Driven two-photon Jaynes–Cummings model with a Kerr term: lowest level of a sector

A doublet (σz = ±1, σ₊ = σ₋† = |↑⟩⟨↓|) couples to an untruncated oscillator a. In units of a's quantum,
H = a†a + 0.5σz + 0.05a†²a² + 0.3(a²σ₊ + a†²σ₋) + 1.5(σ₊ + σ₋).
Enclose the lowest energy E among the states that H connects to |0,↓⟩ (no quanta).

Bounds are rounded outwards (lower ones down, upper ones up). Gaps, misses and percentage errors come from the printed numbers.

a²σ₊ annihilates |0,↓⟩, and σ₊ and a†²σ₋ alternately generate |0,↓⟩, |0,↑⟩, |2,↓⟩, |2,↑⟩, |4,↓⟩, …. In this chain d(n) = ⟨n|H|n⟩ and β(n) = ⟨n−1|H|n⟩², counting sites from 0.
|2j,↓⟩: d(2j) = 2j − 0.5 + 0.05(2j)(2j−1) = 0.2j² + 1.9j − 0.5, β(2j) = 0.09(2j)(2j−1).
|2j,↑⟩: d(2j+1) = 2j + 0.5 + 0.05(2j)(2j−1) = 0.2j² + 1.9j + 0.5, β(2j+1) = 2.25.
Thus d = −0.5, 0.5, 1.6, 2.6, 4.1, 5.1, 7, 8, … and β = 0, 2.25, 0.18, 2.25, 1.08, 2.25, 2.7, 2.25, ….

For any weight q > 0, a link can lower the energy by at most qψ(n)² + (β/q)ψ(n−1)², by a completed square. So H ≥ diag R, with R(n) = d(n) − q(n) − β(n+1)/q(n+1) and q(0) = 0. The weights q(2j) = 2j and q(2j+1) = 2 give
R(2j) = 0.2j² + 1.9j − 0.5 − 2j − 1.125 = 0.2j² − 0.1j − 1.625,
R(2j+1) = 0.2j² + 1.9j + 0.5 − 2 − 0.09(2j+1) = 0.2j² + 1.72j − 1.59.
So R = −1.625, −1.59, −1.525, 0.33, −1.025, … and E ≥ R(0) = −1.625.

Now keep sites 0 to 3 exact. For the tail, q(2j) = 1.2(2j) and q(2j+1) = 3 give
R(2j) = 0.2j² + 1.9j − 0.5 − 1.2(2j) − 0.75 = 0.2j² − 0.5j − 1.25,
R(2j+1) = 0.2j² + 1.9j + 0.5 − 3 − 0.075(2j+1) = 0.2j² + 1.75j − 2.575.
Beyond site 3, R(n) ≥ R(4) = −1.45 ≥ x = −1.606, so there the pivots of H − x, eliminated inwards by p(n) = d(n) − x − β(n+1)/p(n+1), are at least q(n). From q(4) = 4.8, rounding down:
p(3): 4.206 − 1.08/4.8 → 3.981
p(2): 3.206 − 2.25/3.981 → 2.64
p(1): 2.106 − 0.18/2.64 → 2.037
p(0): 1.106 − 2.25/2.037 → 0.001
All are positive, so E ≥ −1.606. The state ψ = (20, −15, 2, −1) has Σψ² = 630 and Σdψ² = −200 + 112.5 + 6.4 + 2.6 = −78.5, and the links subtract 2(300√2.25 + 30√0.18 + 2√2.25) ≥ 931.45, so ⟨H⟩ ≤ (−78.5 − 931.45)/630 ≤ −1.603.

The coupling lowers the level by S = d(0) − E ≈ 1.10. Each row is a separate certificate, whose pivots keep more digits than the worked ones.
last site kept | lower (pivots) | upper (chain cut there) | gap/S | time
1 | −1.608 | −1.581 | 0.025 | 2 ms
2 | −1.6066 | −1.6005 | 0.0055 | 2 ms
3 | −1.60479 | −1.60451 | 2.5e-4 | 2 ms
4 | −1.604779 | −1.604742 | 3.4e-5 | 2 ms
5 | −1.60475811 | −1.60475716 | 8.6e-7 | 5 ms
6 | −1.604758026 | −1.604757947 | 7.2e-8 | 3 ms

The bound −1.625 misses by 1.8% of S, of which 77% is ⟨R⟩ − R(0) and 23% the dropped squares. Uncertified, ⟨a†a⟩ ≈ 0.0207 and ⟨σz⟩ ≈ −0.301.

Second-order perturbation theory about site 0 gives −0.5 − 2.25/1 ≈ −2.750, which is too low by 104% of S. Fourth order adds (2.25/1²)(2.25/1 − 0.18/2.1) ≈ 4.870, and the sum, 2.120, is too high by 339% of S.

With the couplings scaled by λ, new round weights, and the miss and S taken from each row's upper bound:
λ | bound from the least R | E | its miss/S
0.25 | −0.6875 | [−0.6256, −0.6255] | 49%
0.5 | −0.9500 | [−0.9058, −0.9057] | 11%
1.5 | −2.525 | [−2.362, −2.361] | 8.8%
2 | −3.500 | [−3.146, −3.145] | 13%
3 | −5.000 | [−4.786, −4.785] | 5.0%